Which solvable potential comes closest to the Debye-screened Cornell potential for charmonium?

In the continuum in three dimensions, H = −0.625∇² + V(r), in GeV and GeV⁻¹, for two quarks of mass 1.6, with V(r) = −0.5e^(−0.2r)/r + (1 − e^(−0.2r)). With n radial nodes, bound the levels (n = 1, ℓ = 0), (n = 0, ℓ = 2), (n = 1, ℓ = 1) and (n = 2, ℓ = 0) by pointwise comparison with solvable potentials. Errors, in brackets, are relative to the binding energy below V(∞) = 1.

Bounds are rounded outwards (lower ones down, upper ones up). Errors and the gap come from the printed numbers.

Let U be V plus the centrifugal term. If U − W ≥ c everywhere, min–max puts each level above c plus W's level, and U − W ≤ c puts it below. Each c is proved in interval arithmetic, for rounded parameters. Only some of the forms tried are listed. On each side the last is the best, leaving aside any that barely improves on a simpler one. Errors are measured from the middle of the node count's interval.

For n = 1, ℓ = 0, U = −0.5e^(−0.2r)/r + (1 − e^(−0.2r)), and a validated node count gives 0.7513 < E < 0.7514.
- The Coulomb form, W = 0.625[s(s − 1)/r² − b/r], has the level 0.625[−b²/(2n + 2s)²]. With s = 1 and b = 2.44: W = −1.525/r and U − W ≥ 0.8668, tightest at r ≈ 3.2. Adding 0.625[−(2.44/4)²] ≈ −0.2326 gives E ≥ 0.634 (47%).
- The Pöschl–Teller form, W = 0.625[α²s(s − 1)/sinh²(αr) − α²b(b + 1) sech²(αr)], has the level 0.625[−α²(b − s − 2n)²] if b > s + 2n. With α = 0.32, s = 0.71 and b = 3.65: W = −0.0131776/sinh²(0.32r) − 1.08624 sech²(0.32r) and U − W ≥ 0.7595, tightest at r ≈ 0.50 and 5.4. Adding 0.625[−(0.32·0.94)²] ≈ −0.0566 gives E ≥ 0.702 (20%).
- From below, the search found no gain from moving s away from 1 in the Coulomb form.
- Pöschl–Teller, with α = 0.17, s = 1 and b = 6.06: W = −0.772778775 sech²(0.17r) and U − W ≤ 1.0006, tightest at r ≈ 4.6 and ∞. Adding 0.625[−(0.17·3.06)²] ≈ −0.1691 gives E ≤ 0.832 (32%).
- Kratzer, with s = 2.36 and b = 4.72: W = 2.006/r² − 2.95/r and U − W ≤ 1.138, tightest at r ≈ 2.1 and 13. Adding 0.625[−(4.72/6.72)²] ≈ −0.3083 gives E ≤ 0.830 (32%).
- The trigonometric Rosen–Morse form, W = 0.625[s(s − 1)α²/sin²(αr) − bα cot(αr)], has the level 0.625[−b²/(2n + 2s)² + α²(n + s)²] inside a wall at π/α. With α = 0.23, s = 1.31 and b = 1.94: W = 0.01342668125/sin²(0.23r) − 0.278875 cot(0.23r) and U − W ≤ 0.7144, tightest at r ≈ 0.82 and 6.3. Adding 0.625[0.5313² − (1.94/4.62)²] ≈ 0.0662 gives E ≤ 0.781 (12%).
The gap is 32%. This is how far the two best curves lie from U:
r | 0.65 | 3.3 | 5.3 | 7.3 | 9.6
probability inside r | 2% | 15% | 49% | 85% | 98%
Pöschl–Teller, below | 0.0277 | 0.0720 | 0.0001 | 0.0328 | 0.0957
trigonometric Rosen–Morse, above | 0.0217 | 0.0439 | 0.0064 | 0.0064 | 0.0959

For n = 0, ℓ = 2, U = −0.5e^(−0.2r)/r + (1 − e^(−0.2r)) + 3.75/r², and a validated node count gives 0.84199 < E < 0.84200.
- Pöschl–Teller, with α = 0.17, s = 2.52 and b = 4.96: W = 0.0691866/sinh²(0.17r) − 0.5339564 sech²(0.17r) and U − W ≥ 0.94666, tightest at r ≈ 3.5 and 7.4. Adding 0.625[−(0.17·2.44)²] ≈ −0.10754 gives E ≥ 0.8391 (1.8%).
- Pöschl–Teller, with α = 0.16, s = 3 and b = 6.01: W = 0.096/sinh²(0.16r) − 0.6740816 sech²(0.16r) and U − W ≤ 1.0022, tightest at r ≈ 5.5 and 35. Adding 0.625[−(0.16·3.01)²] ≈ −0.1450 gives E ≤ 0.858 (10%).
- Kratzer, with s = 4.02 and b = 6.03: W = 7.58775/r² − 3.76875/r and U − W ≤ 1.1969, tightest at r ≈ 3.9 and 8.9. Adding 0.625[−(6.03/8.04)²] ≈ −0.35156 gives E ≤ 0.8454 (2.2%).
- Trigonometric Rosen–Morse, with α = 0.079, s = 3.76 and b = 5: W = 0.040479126/sin²(0.079r) − 0.246875 cot(0.079r) and U − W ≤ 1.06562, tightest at r ≈ 3.4 and 7.3. Adding 0.625[0.29704² − (5/7.52)²] ≈ −0.22116 gives E ≤ 0.8445 (1.6%).

For n = 1, ℓ = 1, U = −0.5e^(−0.2r)/r + (1 − e^(−0.2r)) + 1.25/r², and a validated node count gives 0.88509 < E < 0.88510.
- Coulomb, with s = 2 and b = 3.25: W = 1.25/r² − 2.03125/r and U − W ≥ 0.9996, tightest at r ≈ 4.5 and ∞. Adding 0.625[−(3.25/6)²] ≈ −0.1834 gives E ≥ 0.816 (60%).
- Pöschl–Teller, with α = 0.18, s = 1.56 and b = 5.28: W = 0.0176904/sinh²(0.18r) − 0.6714576 sech²(0.18r) and U − W ≥ 0.9351, tightest at r ≈ 2.0 and 8.6. Adding 0.625[−(0.18·1.72)²] ≈ −0.05991 gives E ≥ 0.8751 (8.7%).
- Pöschl–Teller, with α = 0.15, s = 2 and b = 6.34: W = 0.028125/sinh²(0.15r) − 0.654406875 sech²(0.15r) and U − W ≤ 1.0005, tightest at r ≈ 6.1 and 44. Adding 0.625[−(0.15·2.34)²] ≈ −0.0770 gives E ≤ 0.924 (34%).
- Kratzer, with s = 3.07 and b = 5.3: W = 3.9718125/r² − 3.3125/r and U − W ≤ 1.1629, tightest at r ≈ 2.7 and 11. Adding 0.625[−(5.3/8.14)²] ≈ −0.2650 gives E ≤ 0.898 (11%).
- Trigonometric Rosen–Morse, with α = 0.092, s = 2.69 and b = 4.06: W = 0.024048869/sin²(0.092r) − 0.23345 cot(0.092r) and U − W ≤ 1.01102, tightest at r ≈ 2.1 and 9.2. Adding 0.625[0.33948² − (4.06/7.38)²] ≈ −0.11713 gives E ≤ 0.8939 (7.7%).

For n = 2, ℓ = 0, U = −0.5e^(−0.2r)/r + (1 − e^(−0.2r)), and a validated node count gives 0.92119 < E < 0.92120.
- Pöschl–Teller, with α = 0.23, s = 0.67 and b = 5.48: W = −0.00731011875/sinh²(0.23r) − 1.1740626 sech²(0.23r) and U − W ≥ 0.89762, tightest at r ≈ 0.52 and 8.5. Adding 0.625[−(0.23·0.81)²] ≈ −0.02169 gives E ≥ 0.8759 (57%).
- Pöschl–Teller, with α = 0.14, s = 1 and b = 6.58: W = −0.6109859 sech²(0.14r) and U − W ≤ 1.0003, tightest at r ≈ 6.9 and ∞. Adding 0.625[−(0.14·1.58)²] ≈ −0.03058 gives E ≤ 0.9698 (62%).
- Kratzer, with s = 2.18 and b = 4.35: W = 1.60775/r² − 2.71875/r and U − W ≤ 1.12302, tightest at r ≈ 1.8 and 14. Adding 0.625[−(4.35/8.36)²] ≈ −0.169218 gives E ≤ 0.9539 (42%).
- Trigonometric Rosen–Morse, with α = 0.098, s = 1.67 and b = 3.04: W = 0.00671619725/sin²(0.098r) − 0.1862 cot(0.098r) and U − W ≤ 0.97569, tightest at r ≈ 1.2 and 11. Adding 0.625[0.35966² − (3.04/7.34)²] ≈ −0.02636 gives E ≤ 0.9494 (36%).

By these comparisons, the step from (n = 1, ℓ = 0) up to (n = 0, ℓ = 2) is between 0.058 and 0.143, which proves their order.